From density inequalities to an energy bound: Sr²⁷⁺

Sr²⁷⁺ (sodium-like strontium) has 11 electrons and a fixed nucleus, with H = Σᵢ(−½∇ᵢ² − 38/rᵢ) + W (continuum, nonrelativistic, atomic units), where W sums 1/rᵢⱼ over 55 pairs. A state with density ρ has kinetic energy T ≥ K∫ρ^(5/3) with K = 2.235 (Lieb–Thirring, with Frank, Hundertmark, Jex and Nam's constant), and ⟨W⟩ ≥ D(ρ) − C∫ρ^(4/3) with C = 1.68 (Lieb–Oxford), where D is the Hartree energy. Use them to bound Sr²⁷⁺'s lowest energy E.

Bounds are rounded outwards (lower ones down, upper ones up). Gaps and percentages come from the printed numbers.

The Hartree–Fock determinant [Ne] 3s ²S gives E ≤ −2620. It has T = 2620 against K∫ρ^(5/3) = 1908, and a repulsion 63 below its Hartree energy against the allowance C∫ρ^(4/3) = 131 (ρ spherically averaged). So Lieb–Thirring gives away 712, or 27% of T, and Lieb–Oxford 68.

Without W, Lieb–Thirring gives E ≥ −1.471 × 38² × 11^(1/3) ≥ −4725, where the exact shells give −38²(2/2 + 8/8 + 1/18) ≥ −2969. To keep W, use D(ρ) ≥ ∫Vρ − D(σ), which drops D(ρ − σ) ≥ 0. Here σ is a sum of Gaussians of charges q and radii a, with the potential V = Σq erf(r/a)/r. Then E ≥ 11μ − D(σ) + ∫min[Kρ^(5/3) − Cρ^(4/3) − (38/r − V + μ)ρ], minimized over ρ at each point. With (q, a) = (0.11, 0.0033), (0.64, 0.015), (2.8, 0.047), (7.5, 0.13) and μ = −90, E ≥ −4357. That is still 1388 below the bare shells.

Instead, apply Lieb–Thirring only to a share ε of T, just to tame the concave term, and keep the rest exact. As f(ρ) = εKρ^(5/3) − Cρ^(4/3) ≥ −C²ρ/(4εK), that costs about εT + 11C²/(4εK) = 2620ε + 3.47/ε, which suggests ε ≈ 0.036. The full bound is best at ε = 0.036, which leaves 11 electrons in h = −0.482∇² − 38/r + V − C²/(0.144K), a shift of about 8.77. Then (q, a) = (1.4, 0.024), (6.7, 0.11), (2.9, 0.25) gives D(σ) ≤ 401.33 (the unrounded sum of self-energies near 32.6, 163, 13.4 and cross terms near 94.0, 18.2, 80.3) and, per electron, the lower bounds 1s² −640.07, 2s² −131.43, 2p⁶ −124.66, 3s −57.85, so E ≥ −2348.81 − 401.33 ≥ −2751.

A better line under f is a tangent to its convex envelope g, taken at the local value of σ: f(ρ) ≥ g(σ) + g′(σ)(ρ − σ). For ε = 0.045, g = f above ρ = (C/(2εK))³ = 583, where the determinant has about 2.6 electrons. Now h = −0.4775∇² − 38/r + V + g′(σ), with (q, a) = (0.17, 0.012), (1.3, 0.028), (2.8, 0.1), (4.8, 0.13), (1.9, 0.29). The tables give its terms at a few radii (adding V's parts as rounded), and then its filled levels beside the unscreened ones.

r | σ | V | g′(σ)
0.02 | 8360 | 8 + 45 + 31 + 41 + 7 = 132 | 23.6
0.05 | 1180 | 3 + 26 + 29 + 40 + 7 = 105 | −4.95
0.1 | 415 | 1.7 + 13.0 + 23.6 + 34.7 + 7.1 = 80.1 | −7.02
0.2 | 54.7 | 0.8 + 6.5 + 13.9 + 23.3 + 6.4 = 50.9 | −7.02
0.5 | 0.716 | 0.3 + 2.6 + 5.6 + 9.6 + 3.7 = 21.8 | −7.02
1 | under 0.001 | 0.2 + 1.3 + 2.8 + 4.8 + 1.9 = 11.0 | −7.02

subshell | electrons | −38²/(1.91n²) | determinant's orbital energy | level ≥
1s | 2 | −756 | −633 | −627.90
2s | 2 | −189 | −127 | −129.65
2p | 6 | −189 | −120 | −123.92
3s | 1 | −84.0 | −50.1 | −56.37

With D(σ) ≤ 400.30 (the unrounded sum of self-energies near 0.961, 24.1, 31.3, 70.7, 4.97 and cross terms near 8.19, 5.33, 7.05, 1.26, 39.6, 52.9, 9.57, 92.5, 19.6, 32.4) and ∫[σg′(σ) − g(σ)] ≤ 21.52, E ≥ −2314.99 − 400.30 − 21.52 ≥ −2737. Other shares, with σ refitted, give:

ε | constant shift: E ≥ | tangent: E ≥ | gain
0.01 | −2932 | −2932 | none
0.02 | −2784 | −2784 | none
0.09 | −2850 | −2761 | 89
0.2 | −3216 | −2848 | 368

Evaluating each step in the determinant splits the gap (uncertified):

step | constant, ε = 0.036 | tangent, ε = 0.045
Lieb–Oxford | 68.0 | 68.0
Lieb–Thirring on εT | 25.6 | 32.0
replacing f by a line | 33.7 | 14.4
D(ρ − σ) | 0.2 | 0.1
the rest (orbital relaxation, mesh and rounding) | 3.5 | 2.5

The pointwise, constant and tangent bounds miss the determinant by 66%, 5.0% and 4.5% of its energy. In the last, Lieb–Oxford causes 58% of the gap. The bound −2737 closes 66% of the bare shells' gap. Onsager's smearing, which needs no share of T, gives the best bound, E ≥ −2674. The pointwise, constant and tangent bounds took 0.3, 0.4 and 3 seconds, but the constant one started from the σ of Onsager's bound, which took 1.